Whole electrons as constraints: triplet BeN⁺ as its bond stretches, (6e, 8o)

The bond length is set to r = 1.61, 2.3, 2.7 and 3.2 Å. At each point H is the Coulomb Hamiltonian of 6 electrons in the 8 active orbitals of a ³A₂ CASSCF/STO-3G solution, with 2 inner orbitals (2 a₁) kept full. This finite model is defined by its integrals in double precision, and its lower bounds say nothing about the continuum.

The active orbitals are rotated to diagonalize their Löwdin population on one side of the bond, A (Be), assigned to A if that exceeds ½, and made natural within each side. At 3.2 Å, A has orbitals 1, 2, 3 and 4 of these (C2v labels):
1 (a₁): Be 2sσ
2 (a₁): Be 2pσ
3 (b₁): Be 2pπ
4 (b₂): Be 2pπ
5 (a₁): N 2sσ
6 (b₁): N 2pπ
7 (b₂): N 2pπ
8 (a₁): N 2pσ

E(r) is H's lowest triplet eigenvalue, in millihartree (mEh) from −67.878 hartree, and the stretching energy is E(3.2 Å) − E(1.61 Å). Do the density-matrix lower bounds share out fractions of an electron, and what does it buy to forbid that?

Energy bounds are rounded outwards (lower ones down, upper ones up). The gaps and percentages that follow come from the printed numbers.

⟨H⟩ is linear in the one- and two-electron density matrices (the moments), so its minimum under conditions that every state obeys is a lower bound, here certified in interval arithmetic. The minimizing moments are called the optimum. With annihilators a, occupations n = a†a and their total N, ⟨B†B⟩ ≥ 0 for any linear combination B of monomials aa (D), a†a† (Q) or a†a (G). For aaa (T1) or a†aa (T2), the three-electron terms cancel in ⟨B†B + BB†⟩ ≥ 0. With S_z = S = 1, the sum rules are ⟨X(N↑ − 4)⟩ = ⟨X(N↓ − 2)⟩ = ⟨XS₊⟩ = 0 for X = 1 or a†a.

A count K, meaning a sum of occupations with integer coefficients, has integer eigenvalues, so ⟨(K − j)(K − j − 1)⟩ ≥ 0 for every whole j. This cut is linear in the moments. It says that if ⟨K⟩ has the fractional part f, then K's variance is at least f(1 − f), where G only asks for 0.

Full CI gives a numerically exact trial state Ψ, and a stretching energy of 53.861 mEh. Each lower bound below is followed by its gap to the trial energy, as a share of that. N_A counts the active electrons on A, and is listed by its mean and variance (rounded and uncertified). A ! marks a variance that no state could have.
r | E ≤ | N_A in Ψ | E ≥ by DQG | its N_A | E ≥ by DQG+T1+T2 | its N_A
1.61 Å | 0.099 | 1.361, 0.477 | −8.41 (16%) | 1.388, 0.456 | −0.301 (0.74%) | 1.363, 0.474
2.3 Å | 15.895 | 1.239, 0.224 | 9.77 (11%) | 1.282, 0.207 | 15.611 (0.53%) | 1.242, 0.223
2.7 Å | 38.463 | 1.138, 0.131 | 31.67 (13%) | 1.225, 0.112 ! | 38.175 (0.53%) | 1.143, 0.131
3.2 Å | 53.960 | 1.045, 0.045 | 43.60 (19%) | 1.203, 0.040 ! | 53.732 (0.42%) | 1.052, 0.047 !
So at 3.2 Å, DQG and DQG+T1+T2 share the charge between the sides as no state or mixture of states could.

At 3.2 Å, Ψ has the leading weights |10002111⟩ 0.952, |20002110⟩ 0.024, |11002110⟩ 0.011, |11001111⟩ 0.0075 (digits are occupations), and the mean occupations 1.02, 0.02, 0.00, 0.00, 1.99, 1.00, 1.00, 0.97. The DQG optimum has 1.11, 0.05, 0.02, 0.02, 1.97, 0.95, 0.95, 0.92. A search over coefficients 0 and ±1 now adds, at first one at a time, cuts that are violated by over 0.001 (n with no arrow counts both spins). Each line describes the optimum under the cuts above it, only the first few are shown, and a sum marked ≈ was taken before rounding. From DQG, each line's cut is the best of up to six tried, except an opening one for N_A.

From DQG, where E ≥ 43.60:
K = N_A = n₁ + n₂ + n₃ + n₄ has the mean 1.110 + 0.050 + 0.022 + 0.022 ≈ 1.203 and, from its terms' variances and covariances, the variance 0.104 + 0.055 + 0.027 + 0.027 + 2(−0.040 − 0.023 − 0.023 + 0.001 + 0.001 − 0.001) ≈ 0.040, below 0.203×0.797 = 0.162 (in Ψ, 1.045 and 0.045). Imposing ⟨(K − 1)(K − 2)⟩ ≥ 0 gives E ≥ 52.604, with 87% of the gap closed.
K = n₅↑ + n₆ + n₇ − n₃↓ − n₄↓ has the mean 2.9904 and the variance 0.0069, below 0.9904×0.0096 = 0.0095 (in Ψ, 2.9947 and 0.0054). Imposing ⟨(K − 2)(K − 3)⟩ ≥ 0 gives E ≥ 52.661, with 87% of the gap closed so far.

From DQG+T1+T2, where E ≥ 53.732:
K = N_A = n₁ + n₂ + n₃ + n₄ has the mean 1.0522 and the variance 0.0468, below 0.0522×0.9478 = 0.0495 (in Ψ, 1.0451 and 0.0455). Imposing ⟨(K − 1)(K − 2)⟩ ≥ 0 gives E ≥ 53.758, with 11% of the gap closed.

At 2.3 Å, the orbitals are 1 [Be 2sσ, a₁], 2 [Be 2pσ, a₁], 3 [Be 2pπ, b₁], 4 [Be 2pπ, b₂], 5 [N 2sσ, a₁], 6 [N 2pπ, b₁], 7 [N 2pπ, b₂] and 8 [N 2pσ, a₁], with the first 4 on A. Ψ has the leading weights |10002111⟩ 0.715, |20002110⟩ 0.115, |11001111⟩ 0.059, |11002110⟩ 0.039, and the mean occupations 1.08, 0.13, 0.01, 0.01, 1.91, 0.99, 0.99, 0.87. The DQG optimum has 1.10, 0.14, 0.02, 0.02, 1.90, 0.98, 0.98, 0.86.

From DQG, where E ≥ 9.77:
K = n₅↓ + n₆ + n₇ has the mean 2.8920 and the variance 0.0898, below 0.8920×0.1080 = 0.0963 (in Ψ, 2.9230 and 0.0722). Imposing ⟨(K − 2)(K − 3)⟩ ≥ 0 gives E ≥ 9.90, with 2.1% of the gap closed.
K = n₅↑ + n₆ + n₇ has the mean 2.9283 and the variance 0.0636, below 0.9283×0.0717 = 0.0666 (in Ψ, 2.9530 and 0.0467). Imposing ⟨(K − 2)(K − 3)⟩ ≥ 0 gives E ≥ 9.93, with 2.6% of the gap closed so far.
K = n₅↓ + n₆ has the mean 1.9140 and the variance 0.0768, below 0.9140×0.0860 = 0.0786 (in Ψ, 1.9327 and 0.0633). Imposing ⟨(K − 1)(K − 2)⟩ ≥ 0 gives E ≥ 9.95, with 2.9% of the gap closed so far.
K = n₅↓ + n₇ has the mean 1.9146 and the variance 0.0751, below 0.9146×0.0854 = 0.0781 (in Ψ, 1.9327 and 0.0633). Imposing ⟨(K − 1)(K − 2)⟩ ≥ 0 gives E ≥ 10.02, with 4.1% of the gap closed so far.

The lower bounds after up to 12 such cuts each, with the share of each gap that the cut for N_A alone closes, and that all of them close (– if the search found none violated by over 0.001 at the start, or there was no gap):
r | DQG and cuts | N_A alone | all cuts | DQG+T1+T2 and cuts | N_A alone | all cuts
1.61 Å | −8.41 (16%) | – | – | −0.301 (0.74%) | – | –
2.3 Å | 10.02 (11%) | – | 4.1% | 15.611 (0.53%) | – | –
2.7 Å | 34.59 (7.2%) | 40% (E ≥ 34.38) | 43% | 38.194 (0.50%) | – | 6.6%
3.2 Å | 52.661 (2.4%) | 87% (E ≥ 52.604) | 87% | 53.758 (0.38%) | 11% (E ≥ 53.758) | 11%

At 3.2 Å, DQG with cuts (15 s, the whole search included) is still looser than DQG+T1+T2 without (21 s). In this orbital space the stretching energy is at least 43.60 − 0.099 = 43.501 mEh by DQG, and at least 53.758 − 0.099 = 53.659 by DQG+T1+T2 and cuts.